Positive kernels for the spin-½ chain with Ising couplings 2/(r(r + 1)) and a transverse field

Each site n ∈ ℤ has a spin Sₙ of length ½ (ħ = 1), and

H = Σₙ Σᵣ J(r) SˣₙSˣₙ₊ᵣ + Σₙ [−0.5 Sᶻₙ],

with J(r) = 2/(r(r + 1)) for every r ≥ 1. Bound the ground-state energy per site, e, with no cut-off on the range.

Bounds are rounded outwards (lower ones down, upper ones up), and each term of a lower bound, such as the self-energy, is rounded down. Gaps and percentages come from the printed numbers.

For a block of ℓ adjacent spins with total spin T, let Q(ℓ) = (Tˣ)² ≥ 0. Summed over positions, it holds each pair at distance r < ℓ with weight 2(ℓ − r), and each (Sˣₙ)² with weight ℓ. Since J = 1, 1/3, 1/6, 1/10, 1/15, 1/21, … is convex, the numbers a(ℓ) = [J(ℓ − 1) − 2J(ℓ) + J(ℓ + 1)]/2 are positive: a(4) = 1/60, a(5) = 1/140, a(6) = 1/280, a(7) = 1/504, …. Per site, the sum of a(ℓ)Q(ℓ) over ℓ ≥ 4 is ½G(0) (Sˣₙ)² + Σᵣ G(r) SˣₙSˣₙ₊ᵣ, where G equals J for r ≥ 3 and continues inwards along a straight line, G(2) = 7/30, G(1) = 3/10 and G(0) = 11/30. G is called a positive kernel because this operator is nonnegative. Odd blocks have half-integer spin and Q ≥ 1/4, so it is even at least (1/4)[a(5) + a(7) + …] ≥ 0.0026.

Taking that operator out of H leaves J − G = 7/10 at r = 1 and 1/10 at r = 2, the short-range terms, and the self-energy −(11/60) (Sˣₙ)² = −11/240. Apart from that constant, this is the sum of the translates of

K = (7/20) (Sˣ₁Sˣ₂ + Sˣ₂Sˣ₃) + (1/10) Sˣ₁Sˣ₃ − (1/6) (Sᶻ₁ + Sᶻ₂ + Sᶻ₃),

and so at least K's lowest level per site. The sectors of K begin at −0.2891 for even parity of the number of steps down from all spins up and −0.205 for odd. So e ≥ −0.2891 − 0.0459 + 0.0026 = −0.3324.

A matrix-product state of bond dimension 24, with blocks of over 49 spins bounded piecewise by Cauchy–Schwarz, gives e ≤ −0.2984. It has ⟨Q(4)⟩ = 0.52, ⟨Q(5)⟩ = 0.63, ⟨Q(6)⟩ = 0.73, ⟨Q(7)⟩ = 0.83 and ⟨Q(12)⟩ = 1.32. Its Σ a(ℓ)[⟨Q(ℓ)⟩ − min Q(ℓ)] over 4 ≤ ℓ ≤ 49 is 0.0197, which is 58% of the gap from −0.2984 down to −0.3324.

Using only blocks with ℓ ≥ 6 gives G(0), …, G(4) ≈ 0.1619, 0.1429, 0.1238, 0.1048, 0.0857, so J − G ≈ 0.8571, 0.2095, 0.0619, 0.0143. Sharing each remaining term unevenly among its copies on five spins gives

K = 0.205 Sˣ₁Sˣ₂ + 0.22355 Sˣ₂Sˣ₃ + 0.22355 Sˣ₃Sˣ₄ + 0.205 Sˣ₄Sˣ₅ + 0.085 Sˣ₁Sˣ₃ + 0.0395 Sˣ₂Sˣ₄ + 0.085 Sˣ₃Sˣ₅ + 0.03095 Sˣ₁Sˣ₄ + 0.03095 Sˣ₂Sˣ₅ + 0.0143 Sˣ₁Sˣ₅ − 0.25 Sᶻ₂ − 0.25 Sᶻ₄.

The sectors of K begin at −0.2892 for even parity and −0.2892 for odd. So e ≥ −0.2892 − 0.0203 (self-energy) + 0.0009 (odd blocks) − 0.0001 (rounding of the couplings) = −0.3087.

Below, couplings that fit in a cluster are bounded by minimizing over density matrices with equal left and right marginals. The longer ones are each set to their least value, −0.25 J(r), or absorbed in a kernel that equals J at those distances. It is the straight line, or an optimized one that may hold any squares of weighted sums of 25 adjacent spins and reweight the odd blocks. A gap is the distance to −0.2984 as a fraction of |e| ≈ 0.2984.

spins | ΣJ beyond the cluster | bond by bond | gap | straight line | gap | optimized | gap | its time
3 | 0.67 | −0.477 | 60% | −0.322 | 7.9% | −0.317 | 6.2% | 0.1 s
4 | 0.50 | −0.437 | 46% | −0.314 | 5.2% | −0.312 | 4.6% | 0.1 s
5 | 0.40 | −0.406 | 36% | −0.3082 | 3.3% | −0.3061 | 2.6% | 0.1 s
6 | 0.33 | −0.388 | 30% | −0.3059 | 2.5% | −0.3047 | 2.1% | 0.1 s
7 | 0.29 | −0.375 | 26% | −0.3042 | 1.9% | −0.3030 | 1.5% | 0.7 s

Altogether −0.3030 ≤ e ≤ −0.2984. The lower bound comes from the table's optimized entry for seven spins, by a separate certificate that is not printed. On seven spins the optimized kernel leaves a gap of 0.0046, 17 times smaller than the 0.0766 from bounding far bonds one by one. The kernels there, and the uncertified means of SˣₙSˣₙ₊ᵣ, are:

r | J | straight-line G | optimized G | mean with the optimized G | in the trial state
0 | – | 0.091 | 0.062 | – | –
1 | 1.0 | 0.083 | 0.054 | −0.092 | −0.097
2 | 0.33 | 0.075 | 0.044 | 0.030 | 0.036
3 | 0.17 | 0.067 | 0.038 | −0.011 | −0.020
4 | 0.10 | 0.060 | 0.036 | −0.011 | 0.009
5 | 0.067 | 0.052 | 0.036 | 0.030 | −0.006
6 | 0.048 | 0.044 | 0.038 | −0.092 | 0.003